Barta's bound for the XXZ model on a singly bridged pair of tetrahedra

For 8 spins 1/2, H = Σ (−SᵢˣSⱼˣ − SᵢʸSⱼʸ + SᵢᶻSⱼᶻ) over 13 bonds: 1–2, 1–3, 1–4, 2–3, 2–4, 3–4, 4–5, 5–6, 5–7, 5–8, 6–7, 6–8, 7–8. Bound the lowest energy E with total Sᶻ = 0, and the step from E to the lowest energy with Sᶻ = 1.

Bounds are rounded outwards (lower ones down, upper ones up) unless marked “about”. Errors and the step's range come from the printed bounds.

Every exchange element is −1/2, though the graph has odd loops, so E ≥ min Hψ/ψ for any ψ > 0 on the 70 configurations with 4 spins down. If a counts antiparallel bonds, ψ = 1 has Hψ/ψ = 3.25 − a. As a is at most 9 and averages 13×2×4×4/(8×7) = 52/7, −5.75 ≤ E ≤ −4.178.

Take ψ = tᵃ with t = 1.23. Exchanging an antiparallel bond's spins adds −½t^(the change in a) to the diagonal energy. The worst configuration at each a:
a | configurations | down spins of the worst | Hψ/ψ
9 | 18 | {1,2,5,6} | −1.25 − ½(4 + 4t⁻¹ + t⁻²) ≥ −5.207
8 | 18 | {1,4,5,6} | −0.75 − ½(4t + 4) ≥ −5.210
7 | 20 | {1,2,4,6} | −0.25 − ½(t² + 4 + 2t⁻¹) ≥ −3.820
6 | 12 | {1,2,4,5} | 0.25 − ½(4t + 2) ≥ −3.210
1 | 2 | {1,2,3,4} | 2.75 − ½(t⁶) ≥ 1.018
So E ≥ −5.210. Raising t worsens the row a = 8, and lowering it a = 9. Numerically, those values of a hold 42% and 56% of the true state's weight.

For comparison, H is half the sum of the stars of 3 and 4 bonds around every site, with the minima −(3 + 2)/4 and −(4 + 2)/4, so E ≥ ½(−6×1.25 − 2×1.5) = −5.25.

The eigenvector certifies −5.07356 ≤ E ≤ −5.07355. Barta's and Rayleigh's bounds, each optimized, with parameters counted after symmetry and errors relative to that upper end:
  tᵃ (1 parameter): −5.209 (2.7%) and −4.904 (3.3%)
  a factor per bond (3 parameters): −5.131 (1.1%) and −5.07353 (<0.001%)
  + pairs at distance 2 (3 parameters): −5.131 (1.1%) and −5.07353 (<0.001%)
  + all pairs (3 parameters): −5.131 (1.1%) and −5.07353 (<0.001%)
Rayleigh's best t is about 1.613, and at its unrounded value Barta's bound is about −6.1.

With 3 spins down, such functions give [−4.27805, −4.2778]. So by them alone the step lies between −4.27805 + 5.07353 = 0.79548 and −4.2778 + 5.131 = 0.8532. That sector's eigenvector certifies [−4.27792, −4.27791], and the two eigenvectors narrow the difference to [0.79563, 0.79565].